Temple and Schur bounds for Fe₄ as a sulfide-bridged cubane

Sites 1, 3 are Fe³⁺ (s = 5/2); sites 2, 4 are Fe²⁺ (s = 2). H = Σ J Sᵢ·Sⱼ over 6 bonds (model values, cm⁻¹):
J = 200 on 1–3, 1–4, 2–3, 3–4
J = 170 on 1–2
J = 100 on 2–4
Bound E(S), the lowest energy of total spin S, and find the ground state's spin.

Bounds are rounded outwards (lower ones down, upper ones up), and the squared elements w and the terms of Schur's sum are rounded up. Errors and differences come from the printed numbers.

With S(…) summing spins, H is H₀ = 100 S₂·S₄ + 170 S₁·S(2,4) + 200 S(1,2,4)·S₃ plus V = 30 S₁·S₄. If S(2,4) and S(1,2,4) have spins a and b, H₀ has Kambe's levels ε = −35 a(a+1) − 15 b(b+1) + 100 S(S+1) − 2218.75. Also 30 S₁·S₄ ≥ −30×2×(5/2 + 1) = −210.

By Weyl, a sector's nth level is at least its nth ε − 210; ρ is this bound for n = 2. Its first Kambe state has ⟨H⟩ = η ≥ E, where each bond of V adds J × projection factors × the dot product of the groups it joins. V's squared elements w to other states follow from 6j symbols, and only nonzero ones are listed. Temple gives E ≥ η − Σw/(ρ − η) if η < ρ. The Schur complement gives E ≥ L if L < ρ and Σ w/(ε − 210 − L) ≤ η − L.

S = 0, 5 multiplets: (a, b) = (4, 5/2) at ε = −3050, (3, 5/2) at −2770, (2, 5/2) at −2560, (1, 5/2) at −2420, …
  η = −3050 + 30×(1/2)×(−10) = −3200, and ρ = −2980.
  To (3, 5/2) at −2770: w = 30²×20/7 < 2572
  Temple: E ≥ −3200 − 2572/220 ≥ −3211.70.
  Schur: L = −3211.13 works, as 2572/231.13 ≤ 11.128 ≤ 11.13.

S = 1, 13 multiplets: (a, b) = (4, 7/2) at ε = −2955, (4, 5/2) at −2850, (4, 3/2) at −2775, (3, 7/2) at −2675, …
  η = −2955 + 30×(1/2)×(−13/2) = −3052.5, and ρ = −3060.
  To (3, 7/2) at −2675: w = 30²×495/112 < 3978
  Temple fails, as η ≥ ρ.
  Schur: L = −3073.6 works, as 3978/188.6 ≤ 21.093 ≤ 21.1.

Diagonalization certifies −3207.6298 ≤ E(0) ≤ −3207.6297. Errors from that upper end, relative to η − E ≈ −3200 + 3207.6297 = 7.6297, with Schur and Ritz keeping the lowest Kambe states exactly:
  Weyl: ≥ −3260 (686%)
  Temple: ≥ −3211.70 (53%)
  1 state: ≥ −3211.13 (46%), ≤ −3200 (100%)
  2 states: ≥ −3207.712 (1.1%), ≤ −3207.40 (3.0%)
  3 states: ≥ −3207.6315 (0.024%), ≤ −3207.6245 (0.068%)
Second-order perturbation theory, −3200 − 2572/280 ≈ −3209.19, is too low by 20% of η − E.

For other spins Weyl gives E(2) ≥ −2900 from (4, 9/2), E(3) ≥ −2465 from (4, 11/2), E(4) ≥ −1860 from (4, 13/2), and no less for the rest. So S = 0 is lowest, by between −3073.6 + 3207.6297 = 134.0297 and −3052.5 + 3207.6298 = 155.1298 cm⁻¹.